Random isotopes in a harmonic fluorite lattice AB₂: the zero-point energy

Atoms of mass 1 (A) and 3 (B) on an infinite fluorite lattice AB₂ move in three dimensions. A spring along the unit vector d costs ½K(d·(x_i − x_j))², with K = 3 to first neighbours (8/3 springs per atom) and K = 1 to second neighbours (B–B only, 2 springs per atom). Independently, with probability 1/2, each B atom has its mass multiplied by 3.
Bound the quantum ground-state energy per atom, e, with ħ = 1.

Bounds and ranges, including those in percent, are rounded outwards (lower ends down, upper ends up). Gaps and other percentages come from the printed bounds.

Let ξ = 1 or 1/3 be the factor on a B atom's inverse mass, so that ξ_k = ⟨ξᵏ⟩ = 2/3, 5/9, 14/27, 41/81. With D the force-constant matrix in mass-weighted coordinates, e = ½ tr √D per atom. This is 2.66549 to 2.66688 if every ξ = 1, and 2.12327 to 2.12434 if every ξ = 1/3. It is jointly concave in the ξ's and, as a trace norm, jointly convex in their square roots. By Jensen's inequality, the uniform crystal with ξ = 2/3 gives e ≤ 2.4296, and that with ξ = 0.622 ≤ ⟨√ξ⟩² gives e ≥ 2.3924. With Φ the force constants, D has the spectrum of D′ = √Φ M⁻¹ √Φ, which is linear in the ξ's. Raising one ξ lowers D′^(−1/2), and with it the slope of e in any other, so e is also concave in the probability. Two pure domains thus give e ≥ 1/2 × 2.66549 + 1/2 × 2.12327 ≥ 2.3943.

At most μ₀ = 3 modes per atom can have ω > 0. The moments μ_k = tr Dᵏ per atom are sums over closed walks on the atoms. Staying has the matrix weight Σ K ddᵀ/m, and stepping along a spring −K ddᵀ/m. Using one B atom j times brings a factor ξ_j:
μ₁ = 8 + 4ξ₁ = 32/3
μ₂ = 64 + 16ξ₁ + 8ξ₂ + (4/9)ξ₁² = 6424/81
μ₃ = 512 + 192ξ₁ + 48ξ₂ + (8/3)ξ₁² + 16ξ₃ + (8/3)ξ₁ξ₂ = 54848/81
μ₄ = 4096 + 2048ξ₁ + 576ξ₂ + (992/9)ξ₁² + 128ξ₃ + (64/3)ξ₁ξ₂ + 32ξ₄ + (64/9)ξ₁ξ₃ + (292/81)ξ₂² + (8/81)ξ₁²ξ₂ = 38869892/6561

Now 2e sums ω over the modes, and μ_k sums ω²ᵏ. By Hölder's inequality, e ≤ ½√(μ₀μ₁) ≤ 2.8285 and e ≥ ½√(μ₁³/μ₂) ≥ 1.9559. Polynomials that are nonnegative for ω ≥ 0 and have no odd power beyond ω, summed over the modes, do better:
(ω − 1)²(ω − 3)²(ω² + 8ω + 19) = ω⁶ − 23ω⁴ + 235ω² − 384ω + 171 ≥ 0, so 768e ≤ 171μ₀ + 235μ₁ − 23μ₂ + μ₃, or e ≤ 2.4385.
ω(ω − 1)²(ω − 3)²(19ω³ + 152ω² + 409ω + 384) = 19ω⁸ − 389ω⁶ + 2449ω⁴ − 5535ω² + 3456ω ≥ 0, so 6912e ≥ 5535μ₁ − 2449μ₂ + 389μ₃ − 19μ₄, or e ≥ 2.2649.

Such polynomials with n double roots need the moments up to μ_2n, and the best roots are Gauss nodes. The moments are exact, from an expansion in the fluctuations of ξ with the listed number of terms.
n | μ_2n/μ_(2n−1) | terms | e ≥ | e ≤ | gap/upper bound | seconds from n − 1 to n
2 | 8.75 | 3136 | 2.299 | 2.437 | 5.7% | 0.008
3 | 8.83 | 25328 | 2.332 | 2.413 | 3.4% | 0.05
4 | 8.86 | 186672 | 2.3771 | 2.4012 | 1.0% | 0.4
5 | 8.89 | 1303552 | 2.3823 | 2.3988 | 0.69% | 5
The moments haven't caught up with the lower bound from uniform crystals, and 2.3943 ≤ e ≤ 2.3988.

The random mixture lies at most 0.19% above two pure domains. At other probabilities, with n = 4 or the domains for the lower bound:
probability | μ₁ | μ₂ | e ≥ | e ≤ | excess over domains
0.1 | 176/15 | 86.609 | 2.6112 (domains) | 2.6163 | at most 0.20%
0.25 | 34/3 | 6793/81 | 2.5299 (domains) | 2.5360 | at most 0.24%
0.75 | 10 | 673/9 | 2.2588 (domains) | 2.2657 | at most 0.31%
0.9 | 9.6 | 16216/225 | 2.1774 (domains) | 2.1840 | at most 0.30%